The form factor and contact density of an electron screened by a frozen 1s cloud, for l = 0

One particle moves in the 3D continuum with H = −½∇² + V, where V = −2/r + (−1/r − 5/2) exp(−5r). Its lowest state with angular momentum l = 0 is ψ, with energy E₀. Enclose the form factor F = ⟨sin(qr)/(qr)⟩ at q = 5/2 and the contact density 2π|ψ(0)|², using trial functions that are exp(−κr) times a polynomial of n terms. Bounds are rounded outwards. Widths are taken from the printed bounds; other table entries, intermediate steps and diagnostics use unrounded values.

The bound τ is rounded up, except where it multiplies another number. The table's energies E and the margin after “within” are rounded up too.

The cloud's potential is positive, so V ≥ −3/r, and the second l = 0 level is at least that Coulomb problem's, β = −9/8.

Take the radial trial function φ = g = exp(−3r). Averages over the density g²r² are [rᵏ exp(−μr)] = 108(k + 2)!/(6 + μ)^(k + 3). Hφ = hg, with h = 1/r − 9/2 + (−1/r − 5/2) exp(−5r). So E = [h] = 3 − 9/2 − 108/121 − 540/1331 = −7449/2662 ≈ −2.7983, and [h²] ≈ 8.02424, which before rounding leaves the variance σ² ≈ 0.19391. By Temple and Eckart, φ's angle to ψ has tan θ ≤ τ = σ/(β − E) = 0.44036/1.6733 ≈ 0.2632.

Expanding ⟨ψ|A|φ⟩ about either state shows that their means differ by at most τ(Δ + Δ_ψ), where Δ and Δ_ψ are the standard deviations of A in φ and ψ. For A = sin(5r/2)/(5r/2), φ has ⟨A⟩ = 20736/28561 ≈ 0.7260 and ⟨A²⟩ = 36/61, so Δ = 0.2511. The gap limits ψ's spread: Aψ's excited part has the energy ½⟨A′²⟩, so Δ_ψ² ≤ ⟨A′²⟩/(2(β − E)) ≤ 0.6834², as |A′| ≤ 5/4. So ⟨A⟩ ≤ 0.7260 + 0.2632×(0.2511 + 0.6834) ≈ 0.9720, and likewise ⟨A⟩ ≥ 0.480.

Schwinger's identity gives 2π|ψ(0)|² = ⟨V′⟩, so take A = V′ = 2/r² + (1/r² + 5/r + 25/2) exp(−5r), which lies between 0 and 3/r² ≤ 24T by Hardy's inequality. For l = 0, the kinetic energy T obeys T/2 − 3/r ≥ −9, so T ≤ 2(H + 9). The error δ = φ − ψ cos θ has ‖δ‖² ≤ τ²/(1 + τ²) = 0.0648 and, by Temple, ⟨δ|H − E₀|δ⟩ = E − E₀ ≤ σ²/(β − E) = 0.116. So ⟨δ|T|δ⟩ ≤ 2(0.116 + 0.0648×6.202) ≈ 1.04. In φ, ⟨A⟩ = 69624/1331 ≈ 52.31, and since √⟨A⟩ is a norm, cos θ √⟨A⟩ in ψ is within 4.99 of 7.233. That gives [5, 160] for 2π|ψ(0)|².

Each row takes the round κ with the least τ, in a range set by a numerical estimate of ⟨r⟩, with round coefficients up to n = 2 and Ritz vectors beyond, all evaluated in exact rationals. The times leave out the search:
n | κ | ms | E | σ | τ | F in φ | in ψ | ⟨V′⟩ in φ | in ψ
1 | 3 | 0.5 | −2.79827 | 0.440 | 0.264 | 0.7260 | [0.480, 0.972] | 52.31 | [5, 160]
2 | 3 | 1 | −2.81755 | 0.347 | 0.206 | 0.7122 | [0.519, 0.905] | 48.93 | [9, 125]
3 | 3 | 2 | −2.83928 | 0.0598 | 0.0349 | 0.6686 | [0.634, 0.703] | 43.86 | [35.3, 53.4]
4 | 3 | 3 | −2.83930 | 0.0268 | 0.0157 | 0.6688 | [0.653, 0.684] | 43.91 | [39.9, 48.1]
6 | 11/3 | 6 | −2.83932 | 0.00359 | 0.00210 | 0.6688 | [0.6668, 0.6709] | 43.94 | [43.4, 44.5]
8 | 4 | 9 | −2.83932 | 0.000781 | 0.000456 | 0.66883 | [0.66838, 0.66927] | 43.94 | [43.82, 44.06]
12 | 13/3 | 18 | −2.83932 | 6.41×10⁻⁵ | 3.74×10⁻⁵ | 0.668828 | [0.668792, 0.668865] | 43.939 | [43.929, 43.949]

The last intervals are 0.011% and 0.046% of their middles wide. Finite differences (uncertified) give F = 0.6688 and 2π|ψ(0)|² = 43.94, and the rest of the spectrum from −0.576, so β keeps 76% of the gap. The worked φ's true tan θ is 0.11, against 0.27. For F, the true Δ_ψ is 0.292, against the last row's bound of 0.676. The worked φ's own value at the origin would give 54.00, and its ⟨V′⟩ is 52.31.